Frustrating spins 1/2 on a three-bladed propeller of triangles

All 7 sites have spin s = 1/2. H = Σ J Sᵢ·Sⱼ over 9 bonds:
J = 3 on 1–5, 4–5
J = 2 on 1–2, 1–3, 1–6, 1–7
J = x on 1–4, 2–3, 6–7
As x rises from 0, bound the first point x* at which the ground state's total spin changes.

Bounds are rounded outwards (lower ones down, upper ones up), and the intercepts and slopes of the states' lines are rounded up. Percentages come from the printed bounds.

Write H = A + xB. For x ≤ 0, Lieb–Mattis applies to the sublattices {1,4} and {2,3,5,6,7}, of spins 2×1/2 = 1 and 5×1/2 = 5/2, so S = 3/2. Let E be the lowest energy with S = 3/2, and F that of the other 3 sectors. Certified diagonalization (<0.1 s) gives, at x = 0:
S | multiplets | energy ≥ | slope ⟨B⟩ ≤
1/2 | 14 | −4.638 | −0.303
3/2 | 14 | −5.585 | 0.679
5/2 | 6 | −3.343 | 0.460
7/2 | 1 | 3.499 | 0.751

Split B into solvable pieces:
  S₁·S₄ ≥ −(1/2)×(1/2 + 1) = −0.75
  S₂·S₃ ≥ −(1/2)×(1/2 + 1) = −0.75; likewise S₆·S₇
So B ≥ −0.75 − 2×0.75 = −2.25. By Weyl, F ≥ −4.638 − 2.25x while E's state at x = 0 gives E ≤ −5.584 + 0.679x, so x* ≥ 0.946/2.929 ≥ 0.322.

E and F are concave, so they lie above their chords and below their states' lines ⟨A⟩ + x⟨B⟩. The spin holds while one of E's lines is under F's chords, and has changed once one of F's lines is under E's chords. A coarse scan first finds the spin changed at x = 1, so start there.
x = 1: E ≥ −4.921 with line −5.566 + 0.647x, and F ≥ −4.955 (S = 1/2) with line −4.621 − 0.332x.
  −5.566 + 0.647x minus F's chord is −0.928 at 0 and 0.036 at 1, so x* ≥ 1×0.928/0.964 ≥ 0.9626.
  −4.621 − 0.332x minus E's chord is 0.964 at 0 and −0.032 at 1, so x* ≤ 1×0.964/0.996 ≤ 0.9679.
x = 0.965: E ≥ −4.9433 with line −5.568 + 0.6476x, and F ≥ −4.9425 (S = 1/2) with line −4.6226 − 0.3314x.
  [0, 0.965] is safe: at worst, at 0.965, −4.9430 < −4.9425.
  −5.568 + 0.6476x minus F's chord is −0.000566 at 0.965 and 0.0346 at 1, so x* ≥ 0.965 + 0.035×0.000566/0.035166 ≥ 0.9655.
  −4.6226 − 0.3314x minus E's chord is 0.000899 at 0.965 and −0.033 at 1, so x* ≤ 0.965 + 0.035×0.000899/0.033899 ≤ 0.9660.

So 0.9655 ≤ x* ≤ 0.9660. The width is 0.052% of the lower end, and Weyl's bound reached 33% of that end. To first order in x, S = 1/2 would cross at (−4.638 + 5.585)/(0.679 + 0.303) ≈ 0.964. Classical spins start to cant near 1.00. Further diagonalization finds a ground state with S = 1/2 at x = 0.968, 1, 2, 3, 4, 6, 10 and 20.